Is there a gap in a qutrit chain with the moves 01 ↔ 02, 11 ↔ 12 and 21 ↔ 22?

Each site of an infinite chain has the states |0⟩, |1⟩, |2⟩, and H = Σhᵢ, where hᵢ acts on 2 consecutive sites as P₁ + P₂ + P₃, with orthogonal projectors on
P₁: 2|01⟩ − 3|02⟩
P₂: 2|11⟩ + |12⟩
P₃: 2|21⟩ − 3|22⟩
Bound Δ, the infimum of the positive spectrum over all finite defects and domain walls between zero-energy states.

All bounds are rounded outwards (lower ones down, upper ones up). The percentage width comes from the printed bounds, as does the percentage after “at least”, which is rounded down.

The moves conserve the count N(1) + N(2). Up to period 3, the repeating pattern on which no term acts is 0.

Upper bounds. H maps a finite defect in such patterns only to other shapes and positions of it, and any positive level among these is at least Δ. A search of hundreds of defects for low levels gave these examples:
- …000 1 000… and …000 2 000… form a closed class, which stays in place. On it 13H = [[4,−6], [−6,9]]. Here there is 1 zero mode, and the next level is 1.
- …000 11 000…, …000 21 000…, …000 12 000… and …000 22 000… form a closed class, which stays in place. On it 65H = [[72,−30,26,0], [−30,65,0,−30], [26,0,33,−30], [0,−30,−30,90]]. Here the lowest level is at most 0.162954, a root of 10985x⁴ − 43940x³ + 54925x² − 21970x + 2304.

On 3 sites, h₁+h₂ splits the strings on which it acts into connected classes:
001 002 (and 5 more with this spectrum): [[4,−6], [−6,9]]/13, eigenvalues 0, 1
011 012 021 022 (and 1 more with this spectrum): [[72,26,−30,0], [26,33,0,−30], [−30,0,65,−30], [0,−30,−30,90]]/65, characteristic polynomial 10985x⁴ − 43940x³ + 54925x² − 21970x + 2304, eigenvalues 0.163, 0.453, 1.55, 1.84
111 112 121 122: [[104,26,26,0], [26,65,0,26], [26,0,33,−30], [0,26,−30,58]]/65, characteristic polynomial 1625x⁴ − 6500x³ + 8125x² − 3250x + 256, eigenvalues 0.103, 0.557, 1.44, 1.90

A short certificate, checked exactly, is M = 0.08{h₁,h₂} + 0.3{h₂,h₃} + 0.62{h₃,h₄} + 0.2{h₁,h₃} + 0.8{h₂,h₄} + {h₁,h₄} + ΣᵢΣ_P aᵢ(P) Pᵢ ≥ 0, where h = ΣP:
projector | a₁, a₂, a₃, a₄ | 1 − Σa
P₁ | 0.04, 0.23, 0.63, 0.01 | 0.09
P₂ | 0.1, 0.15, 0.4, 0.26 | 0.09
P₃ | 0.05, 0.14, 0.28, 0.44 | 0.09
The anticommutators have total weight 1 at each distance up to 3, as in H², and farther terms commute and have products ≥ 0. So the translates of M add up to at most H² − 0.09H, and Δ ≥ 0.09.

Lower bounds. Let εₘ be the least nonzero level of m consecutive terms with open ends. Terms more than 1 apart commute, so their products are ≥ 0, and ‖h‖ ≤ 1. Squaring the block and adding its translates, as Knabe did, then gives Δ ≥ (mεₘ − 1)/(m − 1), which no length below makes positive. Gosset and Mozgunov's weights j(m + 1 − j) on the terms give (ε₇ − 1/12) at m = 7. More flexibly, a semidefinite program makes Σᵢⱼhᵢhⱼ/(m − |i − j|) − γΣhᵢ/m + Y⊗1 − 1⊗Y ≥ 0 on the block, where Y acts on the excited states of m − 1 terms, within each class of strings that they connect. Over all translates Y cancels and only distant products are missing, so H² ≥ γH and Δ ≥ γ.
m | largest matrix | εₘ ≥ | in the class of | Gosset–Mozgunov | unknowns in Y | γ | seconds
2 | 4 | 0.1032 | 111 | none | 3 | fails (≈ −0.79) | 0.01
3 | 8 | 0.1032 | 1110 | none | 36 | 0.162953 | 0.05
4 | 16 | 0.1032 | 11100 | none | – | not run | 0.01
5 | 32 | 0.1032 | 111000 | none | – | not run | 0.03
6 | 64 | 0.1032 | 1110000 | none | – | not run | 0.08
7 | 128 | 0.1032 | 11100000 | 0.0198 | – | not run | 0.2

What mattered at m = 3. Each version of that inequality is limited by a worst block state (uncertified), whose products at distance 0, 1, … add up to about the best γ, in units of its energy. With Y = 0 it has 50, 50, ≈0% of its energy on successive terms, whereas Y forces equal shares.
version | % of its energy in the leading parts of h | products by distance | γ
Y = 0 | P₂: 100, the rest: <1 | 1.000, −1.345, ≈0 | none
no products beyond distance 1 | P₃: 56, P₂: 44 | 1.000, −1.331 | none
full | P₁: 50, P₃: 49, P₂: 1 | 1.000, −0.837, ≈0 | 0.162953

So 0.162953 ≤ Δ ≤ 0.162954, a width of under 0.001% of the upper bound. The level ε₇ ≤ 0.1033, with 50, 50, ≈0, ≈0, ≈0, ≈0, ≈0% of its energy on successive terms (averaged over its degenerate states), lies at least 36% below Δ: the ends put it inside the bulk gap.